A particle in a wavy disc with the harmonics 3 and 5

A hard wall follows (1.5ρ cos t, ρ sin t), with ρ = 1 + 0.05 cos 3t − 0.05 cos 5t. Bound the lowest eigenvalue λ of the continuum −∇² inside.

Bounds, including those on the sums u and v, are rounded outwards (lower ones down, upper ones up). Percentages come from the printed bounds.

The area is 1.50375π, so Faber–Krahn gives λ ≥ 3.845. In polar coordinates, these two sums solve −∇²ψ = k²ψ exactly, for k = 2.03 and 2.09:

u = J₀(2.03r) − 0.1 J₁(2.03r) cos θ + 0.57 J₂(2.03r) cos 2θ + 0.5 J₃(2.03r) cos 3θ + 0.02 J₄(2.03r) cos 4θ − 2.8 J₅(2.03r) cos 5θ
v = J₀(2.09r) − 0.12 J₁(2.09r) cos θ + 0.56 J₂(2.09r) cos 2θ + 0.46 J₃(2.09r) cos 3θ + 0.1 J₄(2.09r) cos 4θ − 2.4 J₅(2.09r) cos 5θ

Along the part of the wall that symmetry doesn't repeat, with each term rounded to three decimals and left out if that gives zero:

t | r, θ | u on the wall | v on the wall
0° | 1.500, 0.0° | −0.275 − 0.032 + 0.277 + 0.158 + 0.003 − 0.128 = 0.003 | −0.302 − 0.034 + 0.272 + 0.153 + 0.015 − 0.124 = −0.020
15° | 1.505, 10.1° | −0.278 − 0.031 + 0.260 + 0.137 + 0.002 − 0.082 = 0.008 | −0.305 − 0.033 + 0.255 + 0.133 + 0.012 − 0.080 = −0.018
30° | 1.452, 21.1° | −0.242 − 0.033 + 0.205 + 0.068 + 0.029 = 0.027 | −0.272 − 0.036 + 0.202 + 0.065 + 0.001 + 0.029 = −0.011
45° | 1.275, 33.7° | −0.091 − 0.039 + 0.100 − 0.022 − 0.001 + 0.062 = 0.009 | −0.126 − 0.045 + 0.100 − 0.022 − 0.006 + 0.061 = −0.038
60° | 1.060, 49.1° | 0.138 − 0.037 − 0.031 − 0.065 − 0.001 + 0.011 = 0.015 | 0.102 − 0.044 − 0.032 − 0.064 − 0.005 + 0.011 = −0.032
75° | 0.954, 68.1° | 0.261 − 0.022 − 0.139 − 0.054 − 0.016 = 0.030 | 0.228 − 0.026 − 0.142 − 0.054 − 0.016 = −0.010
90° | 1.000, 90.0° | 0.207 − 0.205 + 0.001 = 0.003 | 0.172 − 0.209 + 0.004 = −0.033
105° | 1.128, 111.9° | 0.061 + 0.020 − 0.170 + 0.081 + 0.035 = 0.027 | 0.025 + 0.024 − 0.171 + 0.080 + 0.034 = −0.008
120° | 1.232, 130.9° | −0.048 + 0.033 − 0.036 + 0.091 − 0.001 − 0.023 = 0.016 | −0.084 + 0.038 − 0.036 + 0.089 − 0.008 − 0.022 = −0.023
135° | 1.275, 146.3° | −0.091 + 0.039 + 0.100 + 0.022 − 0.001 − 0.062 = 0.007 | −0.126 + 0.045 + 0.100 + 0.022 − 0.006 − 0.061 = −0.026
150° | 1.332, 158.9° | −0.144 + 0.041 + 0.199 − 0.057 − 0.020 = 0.019 | −0.178 + 0.047 + 0.198 − 0.056 + 0.001 − 0.020 = −0.008
165° | 1.439, 169.9° | −0.232 + 0.036 + 0.259 − 0.127 + 0.002 + 0.068 = 0.006 | −0.262 + 0.040 + 0.255 − 0.123 + 0.010 + 0.066 = −0.014
180° | 1.500, 180.0° | −0.275 + 0.032 + 0.277 − 0.158 + 0.003 + 0.128 = 0.007 | −0.302 + 0.034 + 0.272 − 0.153 + 0.015 + 0.124 = −0.010

A fine grid with a bound on the second derivative proves u ≥ 0.0021 and v ≤ −0.0062 on the whole wall. As v(0) = 1, a nodal domain of v lies inside, so λ ≤ 2.09² = 4.3681. If u were negative somewhere inside, that nodal domain would have the level 2.03², and so by Faber–Krahn an area of at least 1.403π. For r ≤ 0.35, |Jₘ(x)| ≤ (x/2)ᵐ/m! gives u ≥ J₀(0.7105) − 0.076 > 0. The remaining area 1.38125π is too small. So u is positive, and by Barta λ ≥ 2.03² = 4.1209. Linear programs for the coefficients, which must leave a margin for the gaps in the grid, give:

highest order | lower | upper | gap/upper | time
0 | 2.55 | 6.39 | 60% | 0.3 s
1 | 2.56 | 5.79 | 56% | 0.4 s
2 | 3.59 | 4.85 | 26% | 0.5 s
4 | 3.85 | 4.59 | 16% | 0.7 s
7 | 4.14 | 4.31 | 3.9% | 0.8 s
11 | 4.203 | 4.245 | 0.99% | 1.3 s
17 | 4.217 | 4.231 | 0.33% | 1.9 s

The best lower bound, 4.217, beats Faber–Krahn by 9.7%.